Boundary terms in a cluster bound for the Hubbard model on the two-leg ladder at n = 1

Spin-½ electrons move on an infinite one-dimensional lattice with sites A and B in each cell. Each cell's bonds, with the far end's cell offset in brackets, are of two types:
  α (legs): A–A(1), B–B(1)
  β (rungs): A–B
Each site has three bonds.

  H = −Σ_bonds t T_ij + Σ_sites (U/2) q_i²,

with T_ij = Σ_σ (c†_iσ c_jσ + h.c.) and q_i = n_i − 1. Here t = 1 and U = 8. There is n = 1 electron per site, and e is the ground-state energy per site.

Take the cluster A0 B0 A1 A2, with sites numbered 1 to 4 in that order. Sites are named by position, so B1 is site B of cell 1. Which equalities between the means of equivalent operators raise its lower bound on e most, starting from equal weights?

Bounds are rounded outwards (lower ones down, upper ones up). Gaps and percentages come from the printed numbers.

Averaging a ground state over the lattice's symmetries keeps its energy and gives equivalent terms equal means. All sites are equivalent. So if a cluster operator h has the same total coefficient, for each type of term, as one cell of H, then 2e = ⟨h⟩, which is at least the lowest level λ of h over all sectors of particle number and Sᶻ. Particle–hole symmetry makes a chemical potential unnecessary. A cluster's means refer to the lowest state of h, or to a mixture if there are several. The cluster has the bonds α 13 34, β 12. Equal weights give
  h = −(T_12 + T_13 + T_34) + 2(q_1² + q_2² + q_3² + q_4²),
and e ≥ −0.9766. The largest sector has 36 states. Some of the means that should agree are (uncertified)
  q_1² 0.194, q_2² 0.146, q_3² 0.194, q_4² 0.146;
  T_13 0.685, T_34 1.313.

Upper bounds come from trial states. Uncorrelated sites, filled at random so as to minimize just the on-site terms, have energy 0. A Hartree–Fock state in a doubled cell (local spins up to 0.46, hardly any net spin) gives e ≤ −0.3568. Matrix-product states of bond dimension 16, 40 and 100 give e ≤ −0.4099, −0.4247 and −0.4259. A gap is the distance from a lower bound to −0.4259, relative to the energy 0.4259 gained over the uncorrelated sites.

If operators F and G are equivalent in the lattice, a multiple of F − G may be added to h, and the best one forces ⟨F⟩ = ⟨G⟩. We write S_i for the spin at i and Y_ij = Σ_σ (c†_iσ c_jσ + h.c.)(n_i,−σ − n_j,−σ)². For the five types of operator whose means disagree most, among simple ones on up to three orbitals, imposing just the most violated relation gives
  Y_34 − Y_13, with mean 0.708: e ≥ −0.9371;
  T_34 − T_13, with mean 0.628: e ≥ −0.9420;
  S_1·S_3 − S_3·S_4, with mean 0.388: e ≥ −0.9230;
  q_1² T_34 − q_4² T_13, with mean 0.146: e ≥ −0.9268;
  q_4² S_1·S_3 − q_1² S_3·S_4, with mean 0.080: e ≥ −0.8819.
Each step below makes such trials and keeps the best, reoptimizing all coefficients. An arrow is a translation, and ~ another symmetry.
step | F | G | their sites | ⟨F⟩, ⟨G⟩ before | both after | lower bound | its rise as a share of the starting gap
1 | q_4² S_1·S_3 | q_1² S_3·S_4 | A2 A0 A1 ~ A0 A1 A2 | −0.003, −0.083 | −0.039 | −0.8819 | 17%
2 | q_3² | q_2² | A1 ~ B0 | 0.211, 0.098 | 0.172 | −0.8500 | 5.8%
3 | S_1·S_3 | S_3·S_4 | A0 A1 → A1 A2 | −0.224, −0.507 | −0.350 | −0.8225 | 5.0%
4 | q_1² T_34 | q_4² T_13 | A0 A1 A2 ~ A2 A0 A1 | 0.188, 0.159 | 0.186 | −0.8192 | 0.6%
5 | Y_34 | Y_13 | A1 A2 → A0 A1 | 0.892, 0.784 | 0.840 | −0.8170 | 0.4%
6 | q_1² | q_4² | A0 → A2 | 0.175, 0.162 | 0.172 | −0.8166 | 0.1%

At step 2 the largest mismatch, 0.490 between Y_34 and Y_13, would have gained 0.0180, against 0.0319 for the one kept. Steps 1, 3, 4 and 5 bring in operators that h did not contain. Rounded to three decimals, the final certificate adds to h
  2.223(q_4² S_1·S_3 − q_1² S_3·S_4) + 1.144(q_3² − q_2²) + 0.29(S_1·S_3 − S_3·S_4) + 0.4(q_1² T_34 − q_4² T_13) + 0.1(Y_34 − Y_13) + 0.138(q_1² − q_4²).
With 0, 1, 2, … electrons the lowest levels are about 8.00, 3.68, −0.75, −1.58, −1.633, −1.58, −0.75, 3.68, 8.00. The proved minimum gives e ≥ −1.6331/2 ≥ −0.8166.

Optimizing the weights of H's terms imposes 4 relations and gives −0.8167. Whole families, with P_ij = c†_i↑ c†_i↓ c_j↓ c_j↑ + h.c. and X_ij = Σ_σ (c†_iσ c_jσ + h.c.)(n_i,−σ − ½), add to that:
family | more relations | lower bound | share of that gap closed
+ the families on up to two orbitals together | 7 | −0.8166 | 0.03%
+ the families on up to three orbitals together | 9 | −0.8166 | 0.03%
The families X_ij, S_i·S_j, Y_ij, q_i q_j, P_ij, q_i² q_j², q_k² S_i·S_j and q_k² T_ij, with nine relations in all, gain next to nothing alone and have no row. The last row took <0.1 s from a warm start, and the six chosen relations reach 100% of its gain over their starting point.

The gap 0.3907 of the best bound splits among the terms of H by the difference of their uncertified means:
term | coefficient per site | mean in the bound | in the best trial state | part of the gap
q_i² | 4 | 0.1718 | 0.0878 | −0.336
T_ij on α bonds | −1 | 1.0026 | 0.5281 | 0.475
T_ij on β bonds | −0.5 | 1.0026 | 0.4983 | 0.252

Result: −0.8166 ≤ e ≤ −0.4259, a gap of 92%. The lower bound comes from step 6, as worked above. The best mean-field energy found, −0.3568, is too high by 0.0691 to 0.4598.